An exciton in a polarizable monolayer in a magnetic field

The Rytova–Keldysh attraction with screening length r₀ = 0.5 is v = ∫₀^∞ e^(−t) dt/√(r² + 0.25t²). In excitonic units the relative motion in the continuum plane has H = −½∇² + V, with V = −v + 0.0002r² for equal masses and zero pseudomomentum in a field B = 0.04. Enclose E, the lowest level with angular momentum m = 0.

Bounds are rounded outwards (lower ones down, upper ones up), and coefficients so as to lower each tangent and raise the parabola. Gaps and percentages come from the printed numbers.

Near 0, v ≈ 2 ln(0.5615/r) + 4r, and far out v ≈ 1/r − 0.25/r³. Since V ≥ −1/r, the Coulomb level with no nodes, n = 1/2, gives E ≥ −1²/(2·0.5²) = −2. V is convex in 1/r, so it lies above its tangent at r = 0.47, −0.469 − 0.5208/r. Hence E ≥ −0.469 − 0.5208²/(2·0.5²) ≥ −1.012. V is concave in r², so it lies below the parabola −1.011 + 0.1824r² that touches at r = 1.3. Its frequency is ω = √0.3648, so E ≤ −1.011 + ω ≤ −0.407.

The positive function ψ = (r + 0.33)^(0.363) exp(−1.27r) has
  Hψ/ψ = V − 0.80645 + 0.085/r + 1.01101/(r + 0.33) + 0.1156155/(r + 0.33)².
Interval arithmetic shows that this exceeds −0.791 everywhere, so by Barta's theorem E does too.
Some values, each from the unrounded v:
r | r·v | V | tangent | parabola | Hψ/ψ
0.03 | 0.179 | −5.97 | −17.8 | −1.01 | −0.244
0.1 | 0.379 | −3.79 | −5.68 | −1.01 | −0.775
0.3 | 0.637 | −2.12 | −2.21 | −0.995 | −0.749
0.5 | 0.755 | −1.51 | −1.51 | −0.965 | −0.760
0.8 | 0.846 | −1.06 | −1.12 | −0.894 | −0.772
1 | 0.881 | −0.881 | −0.990 | −0.829 | −0.777
2 | 0.955 | −0.477 | −0.729 | −0.281 | −0.785
3 | 0.977 | −0.324 | −0.643 | 0.631 | −0.788
5 | 0.991 | −0.193 | −0.573 | 3.55 | −0.789

Temple's E ≥ ⟨H⟩ − variance/(ρ − ⟨H⟩) needs a floor ρ under all but one level of m = 0. The tangent at r = 2.5, with n = 3/2, gives −0.0172 − 0.9224²/(2·1.5²) ≥ −0.2063. That is used as ρ. The trial φ = (1 + 1.7r)exp(−1.7r) has Hφ = (2.89 − 2.4565r)exp(−1.7r) + Vφ, so ⟨H⟩ ≈ 0.4817 − 1.2426 + 0.0002 = −0.7607, the first term being kinetic, with variance 0.05336. Subtracting 0.05336/0.5544 gives E ≥ −0.857.

Lehmann's and Ritz's bounds from (1 + αr)exp(−αr), with a geometric sequence of α chosen afresh in each row. The moments (uncertified) are Ritz's, and the variance is that of the mixture with the highest Temple bound. Gaps are relative to the last ⟨v⟩.
functions | first α | ratio | ⟨r⟩ | ⟨v⟩ | variance | lower | upper | gap/⟨v⟩ | seconds, given the α
1 | 1.7 | – | 0.915 | 1.24 | 0.053 | −0.857 | −0.760 | 0.082 | 0.03
2 | 1.4 | 3 | 1.04 | 1.17 | 0.0084 | −0.781 | −0.766 | 0.013 | 0.02
3 | 1.4 | 3 | 1.04 | 1.17 | 0.0052 | −0.7746 | −0.7663 | 0.0070 | 0.03
5 | 0.5 | 3 | 1.00 | 1.19 | 0.0016 | −0.7691 | −0.7674 | 0.0014 | 0.04
8 | 0.7 | 2 | 1.00 | 1.19 | 1.0e-4 | −0.767740 | −0.767648 | 7.7e-5 | 0.06
12 | 0.09 | 2 | 1.00 | 1.19 | 1.7e-5 | −0.767680 | −0.767657 | 1.9e-5 | 0.09
17 | 0.9 | 1.5 | 1.00 | 1.19 | 2.9e-7 | −0.76766013 | −0.76765964 | 4.1e-7 | 0.08

So −0.76766013 ≤ E ≤ −0.76765964. Half of the variance comes from r < 0.061 with one function, and from r < 1.9e-4 with 17. Relative to ⟨v⟩, the earlier lower bounds fall short of the best upper one by 104% (Coulomb), 21% (tangent) and 2.0% (Barta).

Some low levels:
m, level | tangent | parabola | lower | upper
0, 1 | −1.012 | −0.407 | −0.7677 | −0.7676
1, 1 | −0.2063 | −0.1183 | −0.1943 | −0.1942
0, 2 | −0.2063 | −0.0414 | −0.1502 | −0.1501
2, 1 | −0.0718 | −0.0414 | −0.0667 | −0.0665
1, 2 | −0.0718 | 0 | −0.0568 | −0.0567
0, 3 | −0.0718 | 0.031 | −0.0397 | −0.0393
So 2p lies at least 0.044 below 2s.